Bound states of a network with ten attractive vertices and three leads

The wires are AB, AL, CE, EG, EH, FI, JL of length 1; DL, HK, KN of length 2; AD, BC, EF, GJ, JM of length 3. Half-infinite leads start at B, G and I. A continuous ψ has the energy ∫ψ′² + Σαψ(vertex)², with α = −3/2 at E and I; α = −1 at B, C, F and H; α = −1/2 at D, J, K and M; α = 0 at A, G, L and N. Count the levels λ = −κ² below the continuum, and bound them.

Bounds on λ and κ are rounded outwards (lower ones down, upper ones up), and for the supersolution κ coth κℓ is rounded down and κ/sinh κℓ up. Percentages and factors come from the printed bounds, and are rounded up.

For given vertex values, named after the vertices, the least energy is approached with ψ linear on the wires and nearly constant on the leads:

7A²/3 + B²/3 + C²/3 + D²/3 + 11E²/6 + F²/3 + 4G²/3 + H²/2 − I²/2 + 7J²/6 + K²/2 + 5L²/2 − M²/6 + N²/2 − 2AB − 2AD/3 − 2AL − 2BC/3 − 2CE − DL − 2EF/3 − 2EG − 2EH − 2FI − 2GJ/3 − HK − 2JL − 2JM/3 − KN
= −(1/2)(I + 2F)² + (7/3)(F − E/7)² − (1/6)(M + 2J)² + (1/2)(N − K)² + (1/3)(B − 3A − C)² + (1/3)(D − A − 3L/2)² − (A + C + 3L/2)² + (C − E + 3L/2)² + (4/3)(G − 3E/4 − J/4)² + (1/2)(H − 2E − K)² − (1/2)(K + 2E)² + (1/28)(E − 7J + 42L)² − (245/4)(L − 38J/245)² + (361/245)J².

With five negative squares, there are exactly five negative levels.

Cutting every wire at its midpoint lowers all levels, and forcing ψ = 0 at a vertex's neighbours raises the lowest. Either way, each attractive vertex is left at the centre of a star, whose κ solves one equation.

vertex | cut star | pinned star
B | κ[1 + tanh(κ/2) + tanh(3κ/2)] = 1, κ ≤ 0.524 | unbound: Σ1/ℓ = 4/3 ≥ 1
C, F | κ[tanh(κ/2) + tanh(3κ/2)] = 1, κ ≤ 0.816 | unbound: Σ1/ℓ = 4/3 ≥ 1
D | κ[tanh(κ) + tanh(3κ/2)] = 1/2, κ ≤ 0.475 | unbound: Σ1/ℓ = 5/6 ≥ 1/2
E | κ[3 tanh(κ/2) + tanh(3κ/2)] = 3/2, κ ≤ 0.777 | unbound: Σ1/ℓ = 10/3 ≥ 3/2
H | κ[tanh(κ/2) + tanh(κ)] = 1, κ ≤ 0.888 | unbound: Σ1/ℓ = 3/2 ≥ 1
I | κ[1 + tanh(κ/2)] = 3/2, κ ≤ 1.021 | κ[1 + coth(κ)] = 3/2, κ ≥ 0.437
J | κ[tanh(κ/2) + 2 tanh(3κ/2)] = 1/2, κ ≤ 0.397 | unbound: Σ1/ℓ = 5/3 ≥ 1/2
K | κ[2 tanh(κ)] = 1/2, κ ≤ 0.522 | unbound: Σ1/ℓ = 1 ≥ 1/2
M | κ[tanh(3κ/2)] = 1/2, κ ≤ 0.661 | κ[coth(3κ)] = 1/2, κ ≥ 0.429

So −1.05 ≤ λ₁ ≤ −0.190.

For given vertex values, the least energy plus κ²∫ψ² is a quadratic form. Its matrix Q has the diagonal α + κ×(leads) + Σκ coth κℓ and the off-diagonals −κ/sinh κℓ. At κ = 0.91, (κ coth κℓ, κ/sinh κℓ) is (1.261, 0.875) for ℓ = 1; (0.959, 0.303) for ℓ = 2; (0.917, 0.120) for ℓ = 3. Rounded down and applied to (1, 1, 2, 1, 2, 16, 1, 2, 21, 1, 1, 1, 1, 1), Q gives

A: 3.439×1 − 0.875×(1 + 1) − 0.120×1 = 1.569
B: 2.088×1 − 0.875×1 − 0.120×2 = 0.973
C: 1.178×2 − 0.120×1 − 0.875×2 = 0.486
D: 1.376×1 − 0.120×1 − 0.303×1 = 0.953
E: 3.200×2 − 0.875×(2 + 1 + 2) − 0.120×16 = 0.105
F: 1.178×16 − 0.120×2 − 0.875×21 = 0.233
G: 3.088×1 − 0.875×2 − 0.120×1 = 1.218
H: 1.220×2 − 0.875×2 − 0.303×1 = 0.387
I: 0.671×21 − 0.875×16 = 0.091
J: 2.595×1 − 0.120×(1 + 1) − 0.875×1 = 1.48
K: 1.418×1 − 0.303×(2 + 1) = 0.509
L: 3.481×1 − 0.875×(1 + 1) − 0.303×1 = 1.428
M: 0.417×1 − 0.120×1 = 0.297
N: 0.959×1 − 0.303×1 = 0.656

Such a positive vector with no negative row (a supersolution) makes Q positive semidefinite, so λ₁ ≥ −0.8281. In general Q has one negative pivot for each level below −κ². Take the pivots from A to N.

At κ = 0.904 they are 3.43, 1.85, 1.16, 1.36, 2.53, 1.16, 2.77, 0.874, 0.0025, 2.58, 1.24, 2.84, 0.406, 0.879, and at 0.903 the negative one is I's −0.00031, so −0.8173 ≤ λ₁ ≤ −0.8154.
At κ = 0.661 they are 2.97, 1.20, 0.799, 0.934, 1.53, 0.806, 1.91, 0.142, −0.986, 1.98, 0.216, 1.89, 0.164, 0.054, and at 0.66 the negative ones are I's −1.0 and N's −0.048, so −0.4370 ≤ λ₂ ≤ −0.4356.
At κ = 0.495 they are 2.71, 0.784, 0.558, 0.671, 0.633, 0.541, 0.429, −7.65, −1.28, 1.66, 0.853, 1.34, 0.0013, 0.337, and at 0.494 the negative ones are H's −8.3, I's −1.3 and N's −0.044, so −0.24503 ≤ λ₃ ≤ −0.24403.
At κ = 0.345 they are 2.52, 0.448, 0.308, 0.449, −1.16, 0.552, 2.56, 1.14, −2.01, 1.39, 0.472, 0.219, −0.279, 0.0053, and at 0.344 the negative ones are E's −1.2, I's −2.0, M's −0.29 and N's −0.0042, so −0.11903 ≤ λ₄ ≤ −0.11833.
At κ = 0.187 they are 2.39, 0.153, −0.276, 0.504, 3.57, 0.351, 1.27, 0.166, −3.74, 1.15, −0.700, 4.19, −0.237, 0.0022, and at 0.186 the negative ones are C's −0.28, I's −3.8, K's −0.75, M's −0.24 and N's −0.00071, so −0.03497 ≤ λ₅ ≤ −0.03459.

Against those upper bounds, κ² of the deepest cut stars overstates the binding energies by at most 28%, 82%, a factor of 2.8, a factor of 5.7 and a factor of 18, and the supersolution, with κ set just above the numerical ground state's, overstates the first by at most 1.6%.